Choosing moments to bound the energy of a seven-site cluster with 13 bonds in the Hubbard model

The seven sites have one orbital each, and the 13 bonds are 1–2–…–7, 1–3, 1–4, 1–5, 2–4, 2–5, 3–5 and 4–7. The Hamiltonian is H = −t Σ hᵢⱼ + U Σ nᵢ↑nᵢ↓, where hᵢⱼ = Σσ (c†ᵢσ cⱼσ + h.c.) hops along a bond. Here t = 1 and U = 12, so energies are in units of t.

E₀ is the lowest energy of this finite lattice model with seven electrons. Which of 10 families of constraints raise a lower bound on it most cheaply?

Bounds are rounded outwards (lower ones down, upper ones up). Unless stated otherwise, gaps and percentages come from the printed numbers.

The one-electron levels are −4.133, −1.140, 0, 1 (twice), 1.273 and 2, so seven free electrons leave an open shell, with one in the two orbitals at 1, at a total of −9.55. With the interaction, the best determinant found gives E₀ ≤ −1.4729, and a Lanczos vector of spin 1/2 over 1225 determinants gives E₀ ≤ −1.9110. Their difference, 0.4381, serves as the correlation energy.

A ground state chosen with total Sᶻ = ½ makes the matrix ⟨A†B⟩ positive semidefinite for A, B in any list of operators, and has ⟨A†(Σnᵢ − 7)⟩ = ⟨A†(Sᶻ − ½)⟩ = 0, so the least ⟨H⟩ under these conditions is a lower bound. The first list has 1, cᵢσ, nᵢ, nᵢ↑nᵢ↓, cᵢ↑cᵢ↓, the spins Sᵢ and their adjoints. Averaging over the 12 permutations of the sites that preserve H leaves 91 unknown moments, and the bound is −8.8191. No state has the optimal moments found. They make site 6 empty, single and double with probabilities p₀ = 0.000, p₁ = 1.000 and p₂ = 0.000, for which Cauchy–Schwarz limits √(⟨h₅₆⟩² + ⟨h₆₇⟩²) to √(8p₁)(√p₀ + √p₂) = 0.00, yet they have √(1.474² + 0.987²) = 1.77.

At site 1 the equations of motion are
  [c₁↑, H] = −c₂↑ − c₃↑ − c₄↑ − c₅↑ + 12n₁↓c₁↑,
  [n₁↓c₁↑, H] = 12n₁↓c₁↑ − (n₁↓c₂↑ − S⁻₁c₂↓ + c†₂↓c₁↑c₁↓) − (n₁↓c₃↑ − S⁻₁c₃↓ + c†₃↓c₁↑c₁↓) − (n₁↓c₄↑ − S⁻₁c₄↓ + c†₄↓c₁↑c₁↓) − (n₁↓c₅↑ − S⁻₁c₅↓ + c†₅↓c₁↑c₁↓).
They suggest some of these 10 candidates, each taken together with adjoints, spin-rotated images and i ↔ j:
- Hubbard operators: nᵢ↓cᵢ↑ on the 7 sites
- bond hops: c†ᵢσ cⱼσ′ on the 13 bonds
- bond pairs: cᵢσ cⱼσ′ on the 13 bonds
- spin-dressed electrons: Sᶻᵢcⱼ↑ + S⁻ᵢcⱼ↓ on the 13 bonds
- charge-dressed electrons: nᵢcⱼ↑ on the 13 bonds
- spin-3/2 operators: S⁺ᵢcⱼ↓ on the 13 bonds
- electron triples: cᵢ↑cᵢ↓cⱼ↑ on the 13 bonds
- distant spin dressings: Sᶻᵢcₖ↑ + S⁻ᵢcₖ↓ on the 8 pairs i, k two bonds apart
- distant charge dressings: nᵢcₖ↑ on the 8 pairs i, k two bonds apart
- two-site density matrices: ρ ⪰ 0 on the 13 bonds

Each round tries every candidate left. The table gives the share of the remaining gap that it closes, and in brackets the moments that it adds. Of those that close at least 2% and a third of the round's largest share, the best per added moment is kept. A row ends when its family is kept. We stop after six rounds. Figures for sets whose bounds aren't printed use unrounded values.

candidate | round 1 | round 2 | round 3 | round 4 | round 5 | round 6
Hubbard operators | 81% (36) | 70% (12)
bond hops | 88% (209) | 74% (195) | 30% (195) | 9% (146) | 6% (121) | 6% (104)
bond pairs | 73% (114) | 47% (100) | 0.1% (100) | 0% (79) | 0% (79) | 0% (71)
spin-dressed electrons | 0% (173) | 13% (149) | 83% (188)
charge-dressed electrons | 73% (156) | 45% (132) | 11% (164) | 6% (241) | 11% (278) | 9% (331)
spin-3/2 operators | 0% (254) | 10% (232) | 3% (271) | 41% (227) | 22% (218)
electron triples | 0% (157) | 12% (137) | 0% (137) | 1% (121) | 2% (121) | 1% (121)
distant spin dressings | 0% (83) | 13% (83) | 8% (99) | 52% (177)
distant charge dressings | 13% (78) | 3% (78) | 5% (94) | 2% (182) | 4% (183) | 3% (223)
two-site density matrices | 56% (24)

round | added | moments | largest block | seconds for the kept set | E₀ ≥ | gap/correlation energy
1 | two-site density matrices | 115 | 11 | 0.1 | −4.9344 | 690%
2 | Hubbard operators | 127 | 11 | 0.1 | −2.8094 | 205%
3 | spin-dressed electrons | 315 | 19 | 0.3 | −2.0665 | 35%
4 | distant spin dressings | 492 | 25 | 0.6 | −1.9858 | 17%
5 | spin-3/2 operators | 710 | 36 | 1.6 | −1.9691 | 13%
6 | bond hops | 814 | 36 | 1.9 | −1.9657 | 12%

The distant spin dressings work together with the two-site density matrices: they raise the bound by under 0.001 in round 1, but by 0.384 in round 2. Once the Hubbard operators are in, the gain from bond hops falls from 2.252 to 0.267. Leaving one family out of the final set multiplies its gap by 1.00 (two-site density matrices), 9.2 (Hubbard operators), 8.9 (spin-dressed electrons), 1.66 (distant spin dressings), 1.28 (spin-3/2 operators) and 1.06 (bond hops).

Here are some uncertified moments of the optima found, beside the symmetry-averaged trial state's. Some spin correlations are left out.

moment | round 1 | round 2 | round 6 | trial state
⟨n₁⟩ | 1.002 | 1.000 | 0.999 | 0.999
⟨n₄⟩ | 0.997 | 0.997 | 1.001 | 1.001
⟨n₆⟩ | 1.000 | 1.003 | 1.000 | 1.001
⟨n₁↑n₁↓⟩ | 0.033 | 0.023 | 0.019 | 0.018
⟨n₄↑n₄↓⟩ | 0.037 | 0.030 | 0.028 | 0.026
⟨n₆↑n₆↓⟩ | 0.038 | 0.029 | 0.019 | 0.018
⟨h₁₂⟩ | 0.541 | 0.295 | 0.265 | 0.300
⟨h₁₄⟩ | 0.382 | 0.327 | 0.227 | 0.172
⟨h₄₅⟩ | 0.934 | 0.279 | 0.223 | 0.334
⟨h₄₇⟩ | 1.028 | 0.703 | 0.496 | 0.492
⟨h₆₇⟩ | 0.992 | 0.530 | 0.404 | 0.365
⟨S₁·S₂⟩ | – | – | −0.174 | −0.236
⟨S₁·S₄⟩ | – | – | −0.104 | −0.035
⟨S₄·S₅⟩ | – | – | −0.141 | −0.341
⟨S₄·S₇⟩ | – | – | −0.492 | −0.534

The mean occupations per one-electron orbital, each rounded on its own, are:

level | round 1 | round 2 | round 6 | trial state
−4.133 | 1.947 | 1.657 | 1.515 | 1.497
−1.140 | 1.896 | 1.396 | 1.266 | 1.251
0.000 | 1.030 | 1.170 | 1.098 | 1.077
1.000 | 0.731 | 0.853 | 0.867 | 0.849
1.273 | 0.660 | 0.647 | 0.798 | 0.902
2.000 | 0.004 | 0.425 | 0.589 | 0.576

With the multipliers checked in interval arithmetic, the families kept give −1.9657 ≤ E₀ ≤ −1.9110. For other values of U, here is the bracket with the first list and Hubbard operators, and the share of it that one more family closes.

U | −8 | −2 | 1 | 2 | 4 | 8 | 16
E₀ ≤ | −29.094 | −13.541 | −7.881 | −6.461 | −4.475 | −2.701 | −1.468
E₀ ≥ | −30.384 | −13.962 | −8.004 | −7.009 | −5.728 | −4.188 | −2.630
bond hops | 31% | 54% | 38% | 46% | 42% | 44% | 48%
bond pairs | 0% | 0% | 0% | 5% | 6% | 11% | 13%
spin-dressed electrons | 18% | 35% | 80% | 83% | 76% | 84% | 90%
charge-dressed electrons | 36% | 58% | 59% | 25% | 15% | 14% | 13%
spin-3/2 operators | 14% | 10% | 8% | 4% | 1% | 1% | 1%
electron triples | 0% | 0% | 0% | 0% | 0% | 6% | 14%
distant spin dressings | 5% | 7% | 28% | 13% | 7% | 5% | 2%
distant charge dressings | 8% | 10% | 10% | 3% | 1% | 0.3% | 0.1%
two-site density matrices | 32% | 28% | 4% | 17% | 19% | 27% | 36%